CH₃⁸⁺ as an irregular cluster: a two-sided bound from Temple's inequality, with the next level bounded by Sturmians

An electron moves around these fixed nuclei, with positions (x, y, z) in bohr:
  1: charge 6 at (0, 0, 0)
  2: charge 1 at (−0.01, 0.14, 0)
  3: charge 1 at (−0.16, 0.07, 0.04)
  4: charge 1 at (0.09, 0.07, 0.05)
E is the ground-state energy. In atomic units, without the constant repulsion between the nuclei, H = −∇²/2 + V, where V is the sum over the nuclei of −(charge)/(distance from the nucleus). Write Δ for ∇².
A variational calculation with many Gaussians gives E ≈ −33.160 (computed). It guides the search, but the proof does not rely on it. The task is to bound E from both sides, without a basis set. Proved bounds are rounded outwards at each step, and the window comes from the printed bounds.

Let E₁ be the next level. On these states (H − E)(H − E₁) ≥ 0, as no level lies between. For a trial state with mean ⟨H⟩ < E₁ and variance σ² = ⟨H²⟩ − ⟨H⟩², that gives
  ⟨H⟩ − σ²/(E₁ − ⟨H⟩) ≤ E ≤ ⟨H⟩ (Temple's inequality).
E₁ may be replaced by a proved lower bound that is still above ⟨H⟩, but not by a variational estimate, which is too high. So first bound E₁ from below.

Let T = (k² − ∇²)/2. By the Birman–Schwinger principle, H has as many levels below −k²/2 as −kT⁻¹V has eigenvalues above k. For one nucleus of charge Z, that operator's eigenvalues are Z/n, and its eigenfunctions are the Sturmians of shell n, which are hydrogen-like orbitals that all have the exponent k. Keep the shells n ≤ N on each nucleus, and raise its other eigenvalues to Z/(N + 1). In the inner product ⟨f|T|g⟩, that gives
  −kT⁻¹V ≤ C + F,
where the number C is the sum of Z/(N + 1) over the nuclei, and F is the sum of Z(1/n − 1/(N + 1)) times the projection on each shell that is kept. F has finite rank, so its eigenvalues are those of a small matrix of the Sturmians' overlaps. These are polynomials times exponentials, such as (1 + kR) exp(−kR) for two 1s Sturmians a distance R apart. If C plus F's second largest eigenvalue on these states is at most k, then E₁ ≥ −k²/2. Here are the smallest such k, rounded up, as shells are added:
  N | size of the matrix | C | k | F's two largest eigenvalues | −k²/2, rounded down
  1 | 4 | 4.500 | 4.69 | 4.132, 0.189 | −11.00
One more step, not shown, raises the bound by less than 5% of its distance from the computed E, so it is not kept. At k = 4.69, the condition was verified in interval arithmetic, which proves E₁ ≥ −11.

Terms that are alike share a coefficient, and are written as sums:
  Σ is over all the nuclei
  Σ_A is over nucleus 1
  Σ_B is over nucleus 2
  Σ_D is over nucleus 4
  Σ_K is over the pair (1, 4), 0.12 apart
  Σ_L is over the pair (1, 2), 0.14 apart
  Σ_M is over the pair (2, 3), 0.17 apart
  Σ_N is over the pair (2, 4), 0.13 apart
  Σ_O is over the pair (1, 3), 0.18 apart
  Σ_T is over the triple (1, 2, 4)
Inside a sum, a, b and d are the electron's distances from the first, second and third nucleus. So |∇a| = 1 and Δa = 2/a, and c = ∇a·∇b is the cosine of the angle between the directions to the two nuclei. Also r² = x² + y² + z².

Now take ψ = P, with P a combination of Slater-like functions, so that Hψ = VP − ΔP/2. The variance is the mean square of Hψ/ψ − ⟨H⟩, the deviation of the local energy. The tables of regions show where that is large, but do not steer the search. Each round scans a fixed list of functions, with exponents and constants sized from the variational calculation, skipping any that are nearly combinations of those in use. Of the candidates that do not raise ⟨H⟩ too far, it keeps the one that gives the least σ². The others shown are sampled afterwards, favouring a low σ² or ⟨H⟩ but leaving out near-ties with the one kept. These rounds are only computed, and the last state is then treated rigorously.

Using the computed E, draw an exponent at random near 0.9√(−2E), and round it. Start with equal orbitals on all the nuclei, P = Σ(exp(−7.7a)).
Then ⟨H⟩ ≈ −30.6 and σ² ≈ 520. Temple's correction is about 520/20 ≈ 26.

Round 1. The variance comes from these regions:
  region | probability | share of σ² | mean deviation there
  within 0.05 of nucleus 1 | 2% | 20% | −70
  within 0.05 of nucleus 2 | 2% | 18% | 50
  within 0.05 of nucleus 3 | 1% | 23% | 70
  within 0.05 of nucleus 4 | 1% | 18% | 50
  in between | 83% | 21% | −1
  over 0.3 from every nucleus | 11% | under 0.5% | −1.2
Some of the candidates have these Laplacians:
  f = Σ_O(b exp(−7.7a)), Δf = Σ_O((2/b − 15.4b/a + 59.29b − 15.4c) exp(−7.7a)).
  f = Σ_B(a² exp(−20a)), Δf = Σ_B((6 − 120a + 400a²) exp(−20a)).
  f = Σ_A(exp(−7.7a)/(0.5 + a)), Δf = Σ_A((−15.4/(a(0.5 + a)) + 59.29/(0.5 + a) − 2/(a(0.5 + a)²) + 15.4/(0.5 + a)² + 2/(0.5 + a)³) exp(−7.7a)).
  f = Σ_L(exp(−7.7a)/(0.5 + b)), Δf = Σ_L((−15.4/(a(0.5 + b)) + 59.29/(0.5 + b) − 2/(b(0.5 + b)²) + 15.4c/(0.5 + b)² + 2/(0.5 + b)³) exp(−7.7a)).
  f = Σ_O(exp(−6.16a − 1.54b)), Δf = Σ_O((−12.32/a − 3.08/b + 2.3716(17 + 8c)) exp(−6.16a − 1.54b)).
With the coefficients that minimize σ² for each of the 90 candidates, the results include:
  function | its coefficient | ⟨H⟩ | σ²
  Σ_O(b exp(−7.7a)) | 15 | −31.00 | 161
  Σ_B(a² exp(−20a)) | 150 | −30.33 | 440
  Σ_A(exp(−7.7a)/(0.5 + a)) | 1.6 | −32.81 | 142
  Σ_L(exp(−7.7a)/(0.5 + b)) | 4.0 | −32.79 | 88.3
  Σ_O(exp(−6.16a − 1.54b)) | 21 | −32.76 | 36.2
Keep Σ_O(exp(−6.16a − 1.54b)). Rounded, P = Σ(exp(−7.7a)) + 20 Σ_O(exp(−6.16a − 1.54b)).
Then ⟨H⟩ ≈ −32.8 and σ² ≈ 36. Temple's correction is about 36/22 ≈ 1.6.

Round 2. The variance comes from these regions:
  region | probability | share of σ² | mean deviation there
  within 0.05 of nucleus 1 | 3% | 5% | −4
  within 0.05 of nucleus 2 | 1% | 2% | −8
  within 0.05 of nucleus 3 | 1% | 35% | 30
  within 0.05 of nucleus 4 | 1% | 4% | −12
  in between | 84% | 54% | within ±0.05
  over 0.3 from every nucleus | 10% | under 0.5% | 0.9
Some of the candidates have these Laplacians:
  f = Σ_M(exp(−1.54a − 6.16b)), Δf = Σ_M((−3.08/a − 12.32/b + 2.3716(17 + 8c)) exp(−1.54a − 6.16b)).
  f = Σ_O(exp(−3.85a − 3.85b)), Δf = Σ_O((−7.7/a − 7.7/b + 29.645(1 + c)) exp(−3.85a − 3.85b)).
  f = Σ_D(a² exp(−20a)), Δf = Σ_D((6 − 120a + 400a²) exp(−20a)).
  f = Σ_O(exp(−7.7b)/(0.2 + a)), Δf = Σ_O((−15.4/(b(0.2 + a)) + 59.29/(0.2 + a) − 2/(a(0.2 + a)²) + 15.4c/(0.2 + a)² + 2/(0.2 + a)³) exp(−7.7b)).
With the coefficients that minimize σ² for each of the 89 candidates, the results include:
  function | its coefficient | ⟨H⟩ | σ²
  Σ_M(exp(−1.54a − 6.16b)) | −2.0 | −33.07 | 12.0
  Σ_O(exp(−3.85a − 3.85b)) | −5.0 | −33.11 | 9.22
  Σ_D(a² exp(−20a)) | no gain (meaning under about 1%)
  Σ_O(exp(−7.7b)/(0.2 + a)) | −0.60 | −33.01 | 10.9
Keep Σ_O(exp(−3.85a − 3.85b)). Rounded, P = Σ(exp(−7.7a)) + 15 Σ_O(exp(−6.16a − 1.54b)) − 5 Σ_O(exp(−3.85a − 3.85b)).
Then ⟨H⟩ ≈ −33.11 and σ² ≈ 9.2. Temple's correction is about 9.2/22 ≈ 0.42.

Round 3. The variance comes from these regions:
  region | probability | share of σ² | mean deviation there
  within 0.05 of nucleus 1 | 3% | 26% | 4
  within 0.05 of nucleus 2 | 1% | 9% | 2
  within 0.05 of nucleus 3 | 1% | 5% | 6
  within 0.05 of nucleus 4 | 1% | 8% | −1
  in between | 84% | 50% | −0.4
  over 0.3 from every nucleus | 10% | 2% | 1.0
Some of the candidates have these Laplacians:
  f = Σ_K((a² − b²) exp(−15a)), Δf = Σ_K((−90a + 30b²/a + 225a² − 225b² + 60bc) exp(−15a)).
  f = exp(−15√(0.1 + r²)), Δf = (225r²/(0.1 + r²) + 15r²/((0.1 + r²)√(0.1 + r²)) − 45/√(0.1 + r²)) exp(−15√(0.1 + r²)).
With the coefficients that minimize σ² for each of the 88 candidates, the results include:
  function | its coefficient | ⟨H⟩ | σ²
  Σ_K((a² − b²) exp(−15a)) | 37 | −33.137 | 3.11
  exp(−15√(0.1 + r²)) | 66 | −33.121 | 5.93
  Σ_O(b exp(−7.7a)) | 3.2 | −33.090 | 7.88
Keep Σ_K((a² − b²) exp(−15a)). Rounded, P = Σ(exp(−7.7a)) + 18 Σ_O(exp(−6.16a − 1.54b)) − 6.3 Σ_O(exp(−3.85a − 3.85b)) + 40 Σ_K((a² − b²) exp(−15a)).
Then ⟨H⟩ ≈ −33.14 and σ² ≈ 3.2. Temple's correction is about 3.2/22 ≈ 0.15.

Round 4. The variance comes from these regions:
  region | probability | share of σ² | mean deviation there
  within 0.05 of nucleus 1 | 3% | 24% | 0.4
  within 0.05 of nucleus 2 | 1% | 11% | 1
  within 0.05 of nucleus 3 | 1% | under 0.5% | −0.8
  within 0.05 of nucleus 4 | 1% | 8% | −0.1
  in between | 84% | 51% | −0.2
  over 0.3 from every nucleus | 10% | 6% | 1.2
Some of the candidates have these Laplacians:
  f = Σ_K(b² exp(−7.7a)), Δf = Σ_K((6 − 15.4b²/a + 59.29b² − 30.8bc) exp(−7.7a)).
  f = x exp(−7.7√(0.03 + r²))/(0.03 + r²), Δf = (−38.5x/((0.03 + r²)√(0.03 + r²)) − 10x/(0.03 + r²)² + 59.29r²x/(0.03 + r²)² + 38.5r²x/((0.03 + r²)²√(0.03 + r²)) + 8r²x/(0.03 + r²)³) exp(−7.7√(0.03 + r²)).
  f = Σ_B(a exp(−20a)), Δf = Σ_B((2/a − 80 + 400a) exp(−20a)).
  f = Σ_D(exp(−7.7a)/(0.2 + a)), Δf = Σ_D((−15.4/(a(0.2 + a)) + 59.29/(0.2 + a) − 2/(a(0.2 + a)²) + 15.4/(0.2 + a)² + 2/(0.2 + a)³) exp(−7.7a)).
With the coefficients that minimize σ² for each of the 87 candidates, the results include:
  function | its coefficient | ⟨H⟩ | σ²
  Σ_K(b² exp(−7.7a)) | −3.7 | −33.149 | 2.85
  x exp(−7.7√(0.03 + r²))/(0.03 + r²) | 0.32 | −33.141 | 2.40
  Σ_B(a² exp(−20a)) | 34 | −33.142 | 2.84
  Σ_B(a exp(−20a)) | 2.5 | −33.141 | 2.66
  Σ_D(exp(−7.7a)/(0.2 + a)) | −0.012 | −33.138 | 3.05
Keep x exp(−7.7√(0.03 + r²))/(0.03 + r²). Rounded, P = Σ(exp(−7.7a)) + 19 Σ_O(exp(−6.16a − 1.54b)) − 6 Σ_O(exp(−3.85a − 3.85b)) + 30 Σ_K((a² − b²) exp(−15a)) + 0.32x exp(−7.7√(0.03 + r²))/(0.03 + r²).
Then ⟨H⟩ ≈ −33.14 and σ² ≈ 2.5. Temple's correction is about 2.5/22 ≈ 0.11.

Round 5. The variance comes from these regions:
  region | probability | share of σ² | mean deviation there
  within 0.05 of nucleus 1 | 3% | 20% | 1.7
  within 0.05 of nucleus 2 | 1% | 9% | −1.5
  within 0.05 of nucleus 3 | 1% | 5% | 2.0
  within 0.05 of nucleus 4 | 1% | 6% | −1.4
  in between | 84% | 53% | −0.2
  over 0.3 from every nucleus | 10% | 7% | 1.2
Some of the candidates have these Laplacians:
  f = Σ_L(exp(−3.85a − 7.7b)), Δf = Σ_L((−7.7/a − 15.4/b + 14.8225(5 + 4c)) exp(−3.85a − 7.7b)).
  f = Σ_K((b − a) exp(−7.7b)), Δf = Σ_K((−2/a + 2/b − 15.4(b − a)/b + 15.4(c − 1) + 59.29(b − a)) exp(−7.7b)).
  f = Σ_L((a − b) exp(−7.7a)), Δf = Σ_L((2/a − 15.4(a − b)/a − 2/b + 15.4(c − 1) + 59.29(a − b)) exp(−7.7a)).
With the coefficients that minimize σ² for each of the 86 candidates, the results include:
  function | its coefficient | ⟨H⟩ | σ²
  Σ_T(exp(−2.6a − 2.6b − 2.6d)) | 3.5 | −33.147 | 1.34
  Σ_L(exp(−3.85a − 7.7b)) | 0.14 | −33.142 | 2.36
  Σ_K(b² exp(−7.7a)) | −3.1 | −33.151 | 2.25
  Σ_K((b − a) exp(−7.7b)) | 0.35 | −33.142 | 2.36
  Σ_B(a exp(−20a)) | 2.5 | −33.145 | 2.01
  Σ_L((a − b) exp(−7.7a)) | 2.5 | −33.145 | 1.95
Keep Σ_T(exp(−2.6a − 2.6b − 2.6d)). Rounded, P = Σ(exp(−7.7a)) + 30 Σ_O(exp(−6.16a − 1.54b)) − 7.5 Σ_O(exp(−3.85a − 3.85b)) + 20 Σ_K((a² − b²) exp(−15a)) + 0.8x exp(−7.7√(0.03 + r²))/(0.03 + r²) + 3.5 Σ_T(exp(−2.6a − 2.6b − 2.6d)).
Then ⟨H⟩ ≈ −33.147 and σ² ≈ 1.4. Temple's correction is about 1.4/22 ≈ 0.064.

Round 6. The variance comes from these regions:
  region | probability | share of σ² | mean deviation there
  within 0.05 of nucleus 1 | 3% | 25% | −0.5
  within 0.05 of nucleus 2 | 1% | 4% | −1.0
  within 0.05 of nucleus 3 | 1% | 1% | within ±0.05
  within 0.05 of nucleus 4 | 1% | 3% | −0.8
  in between | 84% | 57% | −0.1
  over 0.3 from every nucleus | 10% | 10% | 1.1
Some of the candidates have these Laplacians:
  f = Σ_O((a² − b²) exp(−15a)), Δf = Σ_O((−90a + 30b²/a + 225a² − 225b² + 60bc) exp(−15a)).
  f = y² exp(−7.7√(0.1 + r²))/(0.1 + r²), Δf = (2/(0.1 + r²) − 53.9y²/((0.1 + r²)√(0.1 + r²)) − 14y²/(0.1 + r²)² + 59.29r²y²/(0.1 + r²)² + 38.5r²y²/((0.1 + r²)²√(0.1 + r²)) + 8r²y²/(0.1 + r²)³) exp(−7.7√(0.1 + r²)).
  f = Σ_L(ab exp(−3.85a − 3.85b)), Δf = Σ_L((2a/b + 2b/a − 7.7a(2 + c) − 7.7b(2 + c) + 2c + 29.645ab(1 + c)) exp(−3.85a − 3.85b)).
With the coefficients that minimize σ² for each of the 85 candidates, the results include:
  function | its coefficient | ⟨H⟩ | σ²
  Σ_O((a² − b²) exp(−15a)) | −36 | −33.152 | 0.738
  y² exp(−7.7√(0.1 + r²))/(0.1 + r²) | −2.4 | −33.149 | 1.31
  Σ_M(exp(−1.54a − 6.16b)) | 4.3 | −33.151 | 0.877
  Σ_K(b² exp(−7.7a)) | −5.5 | −33.154 | 1.18
  Σ_L(ab exp(−3.85a − 3.85b)) | −7.0 | −33.154 | 1.16
Keep Σ_O((a² − b²) exp(−15a)). Rounded, P = Σ(exp(−7.7a)) + 47 Σ_O(exp(−6.16a − 1.54b)) − 9 Σ_O(exp(−3.85a − 3.85b)) + 20 Σ_K((a² − b²) exp(−15a)) + x exp(−7.7√(0.03 + r²))/(0.03 + r²) + 10 Σ_T(exp(−2.6a − 2.6b − 2.6d)) − 36 Σ_O((a² − b²) exp(−15a)).
Then ⟨H⟩ ≈ −33.152 and σ² ≈ 0.75. Temple's correction is about 0.75/22 ≈ 0.034.

Round 7. The variance comes from these regions:
  region | probability | share of σ² | mean deviation there
  within 0.05 of nucleus 1 | 3% | 6% | within ±0.05
  within 0.05 of nucleus 2 | 1% | 4% | −0.2
  within 0.05 of nucleus 3 | 1% | 5% | 0.5
  within 0.05 of nucleus 4 | 1% | 2% | within ±0.05
  in between | 84% | 67% | −0.1
  over 0.3 from every nucleus | 10% | 16% | 1.0
Some of the candidates have these Laplacians:
  f = Σ_M(exp(−3.85a − 3.85b)/(a + b)), Δf = Σ_M((−7.7/(a(a + b)) − 7.7/(b(a + b)) + 29.645(1 + c)/(a + b) − 2/(a(a + b)²) − 2/(b(a + b)²) + 15.4(1 + c)/(a + b)² + 4(1 + c)/(a + b)³) exp(−3.85a − 3.85b)).
  f = Σ_N((a² − b²) exp(−20a)), Δf = Σ_N((−120a + 40b²/a + 400a² − 400b² + 80bc) exp(−20a)).
  f = Σ_A(a³ exp(−7.7a)), Δf = Σ_A((12a − 61.6a² + 59.29a³) exp(−7.7a)).
  f = Σ_N(exp(−3.85a − 3.85b)), Δf = Σ_N((−7.7/a − 7.7/b + 29.645(1 + c)) exp(−3.85a − 3.85b)).
  f = Σ_M((a + b)² exp(−3.85a − 3.85b)), Δf = Σ_M((4(a + b)/a − 7.7(a + b)²/a + 4(a + b)/b − 7.7(a + b)²/b + 4(1 + c) − 30.8(1 + c)(a + b) + 29.645(1 + c)(a + b)²) exp(−3.85a − 3.85b)).
  f = Σ_L((b² − a²) exp(−15b)), Δf = Σ_L((30a²/b − 90b − 225a² + 60ac + 225b²) exp(−15b)).
With the coefficients that minimize σ² for each of the 84 candidates, the results include:
  function | its coefficient | ⟨H⟩ | σ²
  Σ_M(exp(−3.85a − 3.85b)/(a + b)) | no gain
  Σ_N((a² − b²) exp(−20a)) | no gain
  Σ_A(a³ exp(−7.7a)) | −18 | −33.156 | 0.619
  Σ_M(exp(−1.54a − 6.16b)) | 4.5 | −33.153 | 0.552
  Σ_N(exp(−3.85a − 3.85b)) | −4.5 | −33.155 | 0.477
  Σ_M((a + b)² exp(−3.85a − 3.85b)) | −2.4 | −33.157 | 0.620
  Σ_L((b² − a²) exp(−15b)) | 3.0 | −33.152 | 0.727
Keep Σ_N(exp(−3.85a − 3.85b)). Rounded, P = Σ(exp(−7.7a)) + 32 Σ_O(exp(−6.16a − 1.54b)) − 6.6 Σ_O(exp(−3.85a − 3.85b)) − 2 Σ_K((a² − b²) exp(−15a)) + 0.5x exp(−7.7√(0.03 + r²))/(0.03 + r²) + 14 Σ_T(exp(−2.6a − 2.6b − 2.6d)) − 27 Σ_O((a² − b²) exp(−15a)) − 4.5 Σ_N(exp(−3.85a − 3.85b)).
Then ⟨H⟩ ≈ −33.155 and σ² ≈ 0.49. Temple's correction is about 0.49/22 ≈ 0.022.
One more round still finds a gain, but only seven rounds were planned, so stop here.

For the last state kept, integration with interval arithmetic on boxes, with separate bounds at the nuclei and far away, gives −33.1564 ≤ ⟨H⟩ ≤ −33.1527 and σ² ≤ 0.492. Temple's correction is at most 0.492/22.1 ≤ 0.0223, which proves −33.1787 ≤ E ≤ −33.1527, a window of 0.026.